Lehmann's bounds on three ¹Σ⁺ levels of CH₂⁶⁺ (line with spacings R and 2R, R = 1 bohr)

Two electrons move in the continuum around fixed nuclei: H(1), C and H(2) lie on a line in that order, with spacings R and 2R, where R = 1. In atomic units Ĥ = h₁ + h₂ + 1/r₁₂, with h = −∇²/2 − 1/r_H(1) − 6/r_C − 1/r_H(2). Energies omit the nuclear repulsion, 6/1 + 6/2 + 1/3 ≈ 9.333. The point group is C∞v, of whose rotations about the z axis only multiples of 45° are used to sort the states. In the sector ¹Σ⁺ (totally symmetric), the levels are E₀ ≤ E₁ ≤ …, with each multiplet counted once. Enclose the lowest few together.

Energy bounds are rounded outwards (lower ones and ρ down, upper ones up), and certified gaps are rounded up. Heights above E₀ and their percentages come from the printed bounds.

The states of h below −1.62 are counted by the eigenvalues above 1 of its Birman–Schwinger kernel. Expanding that in 1950 Sturmians, with a bound on the rest, shows that eigenvalue number 31 is at most 0.934, so there are only 30: 10×σ + 6×π + 3×δ + φ. Gaussian orbitals |i⟩ approximate those, and 6×σ + 3×π + δ more allow for correlation. Bounds on their residuals prove h ≥ Σ eᵢ|i⟩⟨i| − 1.62(1 − P), where P projects on all 44. These are the main ones used below, with their radius about the centre of charge, their mean inverse distance from each kind of centre (which shows where they sit) and their e:

orbital | √⟨r²⟩ | ⟨1/r_H(1)⟩ | ⟨1/r_C⟩ | ⟨1/r_H(2)⟩ | e
1σ | 0.316 | 1.00 | 6.00 | 0.50 | −19.503
2σ | 1.01 | 1.70 | 1.51 | 0.40 | −6.442
3σ | 0.976 | 0.65 | 1.51 | 0.64 | −5.777
4σ | 1.7 | 0.68 | 0.74 | 1.08 | −3.599
5σ | 1.8 | 0.95 | 0.86 | 0.57 | −3.286
6σ | 2.1 | 0.65 | 0.74 | 0.39 | −2.961
7σ | 2.3 | 0.56 | 0.55 | 0.73 | −2.256

Without repulsion a configuration has its bare energy, the sum of its e. A state with an electron outside P is only known to lie above −19.503 − 1.62 = −21.123, a ceiling on every bound from these orbitals. Bazley's projection restores part of the repulsion: by Cauchy–Schwarz, 1/r₁₂ is at least the operator that is (Q r₁₂ Q)⁻¹ on a set Q of configurations and 0 elsewhere, so that replacement lowers every level.

Alone in Q, a configuration is lifted by 1/⟨r₁₂⟩, which is less than its true ⟨1/r₁₂⟩, while the others stay at their bare energies. The lowest few are:

sector | configuration | bare | ⟨r₁₂⟩ | bare + 1/⟨r₁₂⟩ | ⟨1/r₁₂⟩
¹Σ⁺ | (1σ)² | −19.503 − 19.503 = −39.006 | 0.3646 | −36.26 | 3.75
¹Σ⁺ | 1σ 2σ | −19.503 − 6.442 = −25.945 | 0.8800 | −24.81 | 1.52
¹Σ⁺ | 1σ 3σ | −19.503 − 5.777 = −25.280 | 0.9714 | −24.25 | 1.45
¹Σ⁺ | 1σ 4σ | −19.503 − 3.599 = −23.102 | 1.666 | −22.50 | 0.735
¹Σ⁺ | 1σ 5σ | −19.503 − 3.286 = −22.789 | 1.658 | −22.19 | 0.878
¹Σ⁺ | 1σ 6σ | −19.503 − 2.961 = −22.464 | 1.984 | −21.96 | 0.708
¹Σ⁺ | 1σ 7σ | −19.503 − 2.256 = −21.759 | 2.214 | −21.31 | 0.543

That projection supplies a ρ ≤ Eₙ. Take the lowest n Ritz functions ψ of K correlated Gaussians, with upper bounds λ and residuals r = (Ĥ − λ)ψ. If their matrix of (Ĥ − x)(Ĥ − ρ) has k negative eigenvalues, then at least k levels lie between x and ρ, so Eₙ₋ₖ > x. That is Lehmann's bound. Even with half its kinetic energy, h is certified to stay above −40. So with T the electrons' kinetic energy and any s > 0, Ĥ + c ≥ (T + s)/2 for c = 80 + s/2. Dividing the product by Ĥ + c gives a weighted bound, in which (ρ + c)μ takes the place of ‖r‖² when x is near λ, for a certified μ ≥ 2⟨r|(T + s)⁻¹|r⟩. For comparison, "one by one" estimates the gap from applying that to single functions from the top down, each taking as its ρ the better of the result for the level above and Bazley's bound on it.

¹Σ⁺ has 16·17/2 (σ⊗σ) + 9·10/2 (π⊗π) + 4·5/2 (δ⊗δ) + 1·2/2 (φ⊗φ) = 192 configurations. With Q made from the lowest orbitals:

orbitals | size of Q | E₀ ≥ | E₁ ≥ | E₂ ≥ | E₃ ≥
1 | 1 | −36.264 | −25.945 | −25.280 | −23.102
2 | 3 | −36.235 | −25.280 | −24.791 | −23.102
4 | 4 | −36.228 | −25.280 | −24.788 | −23.102
5 | 7 | −36.174 | −24.789 | −24.204 | −23.102
7 | 16 | −36.166 | −24.756 | −24.173 | −22.488
12 | 25 | −36.147 | −24.733 | −24.153 | −22.488
18 | 47 | −36.141 | −24.731 | −24.145 | −22.462
30 | 83 | −36.130 | −24.716 | −24.135 | −22.462
37 | 134 | −36.032 | −24.647 | −24.069 | −22.437
44 | 192 | −35.648 | −24.575 | −23.990 | −22.417

Take n = 3, ρ = −22.417, s = 20 and c = 90. In brackets is each Ritz value's gap to its weighted lower bound, with both rounded outwards:

K | λ₀ | λ₁ | λ₂ | seconds
12 | −35.344 (1.991) | −24.266 (11.921) | −23.753 (12.076) | 0.3
24 | −35.398 (0.150) | −24.488 (3.139) | −23.909 (2.173) | 0.5
48 | −35.408 (0.018) | −24.532 (0.335) | −23.947 (0.406) | 1.3
96 | −35.4092 (0.0025) | −24.536 (0.031) | −23.952 (0.039) | 3.7
192 | −35.40941 (0.00037) | −24.5370 (0.0040) | −23.9528 (0.0047) | 14
384 | −35.409439 (0.000026) | −24.53707 (0.00062) | −23.95292 (0.00080) | 59

At K = 384, the certified gaps compare with the estimates from the matrix's diagonal alone:

level | ‖r‖²/(ρ − λ) | unweighted gap | μ(ρ + c)/(ρ − λ) | weighted gap | one by one
E₀ | 7.96/12.992439 ≈ 0.61 | 0.62 | 4.92×10⁻⁶·67.583/12.992439 ≈ 2.6×10⁻⁵ | 0.000026 | 3.0×10⁻⁵
E₁ | 7.06/2.12007 ≈ 3.3 | 4.8 | 1.88×10⁻⁵·67.583/2.12007 ≈ 0.00060 | 0.00062 | 0.0021
E₂ | 8.25/1.53592 ≈ 5.4 | 4.0 | 1.80×10⁻⁵·67.583/1.53592 ≈ 0.00079 | 0.00080 | 0.00079

level | leading configurations (uncertified) | best enclosure | height above E₀
E₀ | (1σ)² 99% | [−35.409465, −35.409439] | —
E₁ | 1σ 2σ 96% | [−24.53769, −24.53707] | [10.871749, 10.872395] (±0.0030%)
E₂ | 1σ 3σ 95% | [−23.95372, −23.95292] | [11.455719, 11.456545] (±0.0036%)